Where Temple's bound loses for ¹Σ⁺, ³Σ⁺ and ³Π in BeHeH⁵⁺ (line with spacings R and 3R/2, R = 1 bohr)

Two electrons move in the continuum around fixed nuclei: Be, H and He lie on a line in that order, with spacings R and 3R/2, where R = 1. In atomic units Ĥ = h₁ + h₂ + 1/r₁₂, with h = −∇²/2 − 4/r_Be − 1/r_H − 2/r_He. Energies omit the nuclear repulsion, 4/1 + 2/1.5 + 8/2.5 ≈ 8.533. The point group is C∞v, of whose rotations about the z axis only multiples of 45° are used to sort the states. In each of the sectors ¹Σ⁺ (totally symmetric), ³Σ⁺ and ³Π (transforming like x), the levels are E₀ ≤ E₁ ≤ …, with each multiplet counted once. How is a trial function's residual spread over kinetic energy, and what does weighting it gain?

Bounds are rounded outwards (lower ones and ρ down, upper ones up), and gaps and percentages come from the printed numbers. Gaps, w and w·m are rounded up, and shares of ‖r‖² down.

Certified lower bounds on the levels of h include −9.818 (1σ), −4.766 (2σ), −3.970 (3σ), −3.581 (1π), −3.196 (4σ), −2.474 (2π) and −1.873 (3π). Their sums bound the levels of Ĥ, as the repulsion is positive. Bazley's projection, 1/r₁₂ ≥ (Q r₁₂ Q)⁻¹ with Q spanned by the pairs of 27 orbitals, restores part of it:

sector | some low configurations without repulsion | Bazley's E₀ ≥ | Bazley's E₁ ≥
¹Σ⁺ | (1σ)² −19.636, 1σ 2σ −14.584, 1σ 3σ −13.788 | −17.514 | −13.890
³Σ⁺ | 1σ 2σ −14.584, 1σ 3σ −13.788, 1σ 4σ −13.014 | −13.928 | −13.117
³Π | 1σ 1π −13.399, 1σ 2π −12.292, 1σ 3π −11.691 | −12.535 | −11.770

For a normalized ψ of K symmetrized correlated Gaussians, λ = ⟨Ĥ⟩ is an upper bound and r = (Ĥ − λ)ψ is the residual. If λ < ρ ≤ E₁, then (Ĥ − E₀)(Ĥ − ρ) ≥ 0, which gives Temple's E₀ ≥ λ − ‖r‖²/(ρ − λ). Even with half its kinetic energy, h is certified to stay above −19.9. So with T the electrons' kinetic energy and any s > 0, Ĥ + c ≥ (T + s)/2 for c = 39.8 + s/2. Dividing the product by Ĥ + c discounts the residual's short wavelengths, and gives the weighted bound E₀ ≥ λ − μ(ρ + c)/(ρ − λ) for a certified μ ≥ 2⟨r|(T + s)⁻¹|r⟩. Both norms are rounded up far enough to cover the rounding of λ.

Both norms come from m(t) = ⟨r|exp(−tT)|r⟩, in which kinetic energies above about 1/t are damped: ‖r‖² = m(0), and μ must be at least 2∫exp(−st)m(t)dt over t > 0. That integrand is convex, so trapezoids overestimate it, and any μ ≥ Σ w·m will do. The weight w is exp(−st) times the lengths of the intervals beside t, with 2/s for the unbounded one. Each sector's first table has m for several bases, and that sum for the largest, all rounded up. Its second compares some smaller bases' gaps with their error, estimated by the height δ of their λ above the best one.

¹Σ⁺ has ρ = −13.89, s = 10 and c = 44.8:

t | m, K = 8 | m, K = 32 | m, K = 128 | w | w·m
0 | 42.0 | 8.10 | 1.30 | 2.00×10⁻⁷ | 2.60×10⁻⁷
2×10⁻⁷ | not computed | not computed | 0.155 | 1.00×10⁻⁶ | 1.55×10⁻⁷
1×10⁻⁶ | not computed | not computed | 0.0357 | 4.80×10⁻⁶ | 1.72×10⁻⁷
5×10⁻⁶ | not computed | 1.58 | 0.0101 | 1.90×10⁻⁵ | 1.92×10⁻⁷
2×10⁻⁵ | not computed | 0.526 | 0.00340 | 9.50×10⁻⁵ | 3.23×10⁻⁷
0.0001 | 11.9 | 0.183 | 0.000915 | 0.000480 | 4.40×10⁻⁷
0.0005 | 3.74 | 0.0635 | 0.000253 | 0.00190 | 4.81×10⁻⁷
0.002 | 1.32 | 0.0203 | 7.75×10⁻⁵ | 0.00932 | 7.23×10⁻⁷
0.01 | 0.235 | 0.00370 | 1.52×10⁻⁵ | 0.0435 | 6.62×10⁻⁷
0.05 | 0.0390 | 0.000498 | 1.80×10⁻⁶ | 0.116 | 2.09×10⁻⁷
0.2 | 0.00740 | 7.34×10⁻⁵ | 2.17×10⁻⁷ | 0.0474 | 1.03×10⁻⁸

The sum is at most 3.63×10⁻⁶. With μ = 3.63×10⁻⁶ and λ = −17.3028261 the gap is 3.63×10⁻⁶·30.91/3.4128261 ≤ 0.0000329, against Temple's 1.30/3.4128261 ≤ 0.381. So E₀ ∈ [−17.3028590, −17.3028261].

K | λ | δ | ‖r‖² | μ | Temple gap/δ | weighted gap/δ
2 | −16.952 | 0.351 | 119 | 0.720 | 111 | 21
4 | −17.201 | 0.102 | 82.9 | 0.210 | 245 | 19
8 | −17.283 | 0.0198 | 42.0 | 0.0445 | 625 | 20
16 | −17.3001 | 0.00273 | 19.5 | 0.00615 | 2095 | 20
32 | −17.30253 | 0.000296 | 8.10 | 0.000741 | 8019 | 23

³Σ⁺ has ρ = −13.117, s = 10 and c = 44.8:

t | m, K = 16 | m, K = 64 | m, K = 256 | w | w·m
0 | 28.4 | 5.74 | 1.03 | 1.00×10⁻⁶ | 1.03×10⁻⁶
1×10⁻⁶ | not computed | not computed | 0.0413 | 5.00×10⁻⁶ | 2.07×10⁻⁷
5×10⁻⁶ | not computed | not computed | 0.0117 | 1.90×10⁻⁵ | 2.23×10⁻⁷
2×10⁻⁵ | not computed | 0.627 | 0.00474 | 9.50×10⁻⁵ | 4.51×10⁻⁷
0.0001 | 9.13 | 0.193 | 0.00172 | 0.000480 | 8.26×10⁻⁷
0.0005 | 2.96 | 0.0537 | 0.000600 | 0.00190 | 1.14×10⁻⁶
0.002 | 1.02 | 0.0181 | 0.000213 | 0.00932 | 1.99×10⁻⁶
0.01 | 0.236 | 0.00391 | 4.86×10⁻⁵ | 0.0435 | 2.12×10⁻⁶
0.05 | 0.0461 | 0.000616 | 5.44×10⁻⁶ | 0.116 | 6.32×10⁻⁷
0.2 | 0.00725 | 9.07×10⁻⁵ | 5.22×10⁻⁷ | 0.0474 | 2.48×10⁻⁸

The sum is at most 8.65×10⁻⁶. With μ = 8.65×10⁻⁶ and λ = −13.922479 the gap is 8.65×10⁻⁶·31.683/0.805479 ≤ 0.000341, against Temple's 1.03/0.805479 ≤ 1.28. So E₀ ∈ [−13.922820, −13.922479].

K | λ | δ | ‖r‖² | μ | Temple gap/δ | weighted gap/δ
2 | −13.322 | 0.600 | 76.2 | 0.638 | 620 | 164
4 | −13.665 | 0.257 | 55.8 | 0.279 | 396 | 63
8 | −13.843 | 0.0795 | 45.8 | 0.133 | 794 | 73
16 | −13.902 | 0.0205 | 28.4 | 0.0383 | 1765 | 75
32 | −13.9195 | 0.00298 | 11.8 | 0.00612 | 4934 | 81

³Π has ρ = −11.77, s = 10 and c = 44.8 (its Gaussians also reach ³Φ, which Bazley's bound puts above −11.418):

t | m, K = 16 | m, K = 64 | m, K = 256 | w | w·m
0 | 14.5 | 3.00 | 1.31 | 1.00×10⁻⁶ | 1.31×10⁻⁶
1×10⁻⁶ | not computed | not computed | 0.0974 | 5.00×10⁻⁶ | 4.87×10⁻⁷
5×10⁻⁶ | not computed | 0.319 | 0.0302 | 1.90×10⁻⁵ | 5.74×10⁻⁷
2×10⁻⁵ | not computed | 0.138 | 0.0116 | 9.50×10⁻⁵ | 1.11×10⁻⁶
0.0001 | 1.77 | 0.0509 | 0.00312 | 0.000480 | 1.50×10⁻⁶
0.0005 | 0.605 | 0.0193 | 0.000993 | 0.00190 | 1.89×10⁻⁶
0.002 | 0.244 | 0.00695 | 0.000386 | 0.00932 | 3.60×10⁻⁶
0.01 | 0.0805 | 0.00174 | 0.000113 | 0.0435 | 4.92×10⁻⁶
0.05 | 0.0169 | 0.000341 | 2.13×10⁻⁵ | 0.116 | 2.48×10⁻⁶
0.2 | 0.00291 | 4.81×10⁻⁵ | 3.18×10⁻⁶ | 0.0474 | 1.51×10⁻⁷

The sum is at most 1.81×10⁻⁵. With μ = 1.81×10⁻⁵ and λ = −12.515890 the gap is 1.81×10⁻⁵·33.03/0.745890 ≤ 0.000802, against Temple's 1.31/0.745890 ≤ 1.76. So E₀ ∈ [−12.516692, −12.515890].

K | λ | δ | ‖r‖² | μ | Temple gap/δ | weighted gap/δ
2 | −12.161 | 0.355 | 71.6 | 0.540 | 516 | 128
4 | −12.409 | 0.107 | 51.8 | 0.162 | 758 | 78
8 | −12.483 | 0.0329 | 32.4 | 0.0481 | 1381 | 68

At most 2.72 m(t) of ‖r‖² can lie at kinetic energies T < 1/t, so the rest lies higher. That share is shown for the largest basis, using a lower bound on its ‖r‖². The table also gives the factors by which the error and the two norms fall as K grows, and the enclosure's width relative to the ionization energy (the ion's ground energy, from a separate trial function, less this level's upper bound: −9.817 + 17.302 = 7.485 for ¹Σ⁺, −9.817 + 13.922 = 4.105 for ³Σ⁺, −9.817 + 12.515 = 2.698 for ³Π).

sector | share of ‖r‖² | K | δ falls by | μ by | ‖r‖² by | width | seconds for the largest basis
¹Σ⁺ | 1 − 2.72·0.0357/1.29 ≥ 92% at T > 1000000 | 8 → 32 | 67 | 60 | 5.2 | 0.00044% | 9.7
³Σ⁺ | 1 − 2.72·0.0413/1.02 ≥ 88% at T > 1000000 | 8 → 32 | 27 | 22 | 3.9 | 0.0083% | 39
³Π | 1 − 2.72·0.0974/1.30 ≥ 79% at T > 1000000 | 2 → 8 | 11 | 11 | 2.2 | 0.030% | 52